Particular solutions in a convex pentagon

The vertices are A(0, 0), B(5, 0), C(7, 2), D(2, 6) and E(0, 3), anticlockwise. Enclose the lowest eigenvalues of the continuum −∇² with hard walls.

Bounds are rounded outwards (lower ones down, upper ones up), and the relative error ε is rounded up.

In polar coordinates about a corner, with θ = 0 on the next side and continuous across the polygon, write [ν] = J_ν(0.869r) sin νθ. If ν is a multiple of 180°/angle, this vanishes on both adjacent sides. The sum u of the terms below solves −∇²u = 0.869²u exactly, and is fitted to be small on the walls. Every fit starts from an accurate finite-element estimate of the level.

corner | angle | terms | r, θ at (2.5, 2.5) | value there
A | 90° | −0.97[2] − 0.45[4] | 3.536, 45.0° | −0.472
B | 135° | 1.2[4/3] − 1.03[8/3] − 0.43[4] | 3.536, 90.0° | 0.794
C | 83.66° | 0.27[2.152] + 0.41[4.303] | 4.528, 32.3° | 0.163
D | 85.03° | −0.93[2.117] + 0.42[4.234] | 3.536, 41.8° | −0.441
E | 146.31° | 1.5[1.230] − 0.17[2.461] − 1.81[3.691] | 2.550, 78.7° | 0.957

side | u at its midpoint, corner by corner | proved bound on its size along the side
AB | −0.0471 + 0.0318 + 0.0150 = −0.0003 | 0.0053
BC | −0.0945 − 0.0951 + 0.1900 = 0.0004 | 0.0044
CD | −0.0106 + 0.0774 − 0.0576 = 0.0092 | 0.013
DE | −0.0516 − 0.0836 + 0.1341 = −0.0011 | 0.0046
EA | 0.0988 − 0.0698 − 0.0278 = 0.0012 | 0.0028

On the disc of radius 2.35 about (2.5, 2.5), the angular mean of u is 1.001 J₀(0.869r), whose square integrates to 1.001²π×2.35²(J₀² + J₁²), with J₀ = 0.200 and J₁ = 0.574 at the rim. So ‖u‖ ≥ 2.53. Then ε = (wall maximum)√area/‖u‖ ≤ 0.013√27/2.53 ≤ 0.027, and Moler–Payne puts a level between 0.869²/(1 ± ε), in [0.735, 0.777]. It is λ₁, since finite elements prove λ₂ ≥ 1.64. Longer sums, with the wavenumber refitted, give:

terms | relative error ε | lower | upper | time
16 | 0.011 | 0.747 | 0.765 | 0.2 s
24 | 7.1×10⁻⁵ | 0.75600 | 0.75612 | 0.2 s
32 | 1.5×10⁻⁵ | 0.756045 | 0.756069 | 0.2 s
40 | 5.2×10⁻⁷ | 0.75605688 | 0.75605767 | 0.3 s

With one corner left out and all 32 terms placed at the others, ε is 0.020 without E (ν = 1.230), 0.016 without B (ν = 4/3), 0.00040 without D (ν = 2.117), 0.00031 without C (ν = 2.152) and 9.5×10⁻⁵ without A (ν = 2).

Higher levels are enclosed in the same way, and numbered by finite-element bounds on their neighbours.

level | the one before ≤ | the next ≥ | ε, 40 terms | enclosure
2 | 0.757 | 2.00 | 4.6×10⁻⁶ | 1.654643 to 1.654659
3 | 1.66 | 2.94 | 3.3×10⁻⁶ | 2.027238 to 2.027252
4 | 2.03 | 3.32 | 1.8×10⁻⁵ | 2.98930 to 2.98942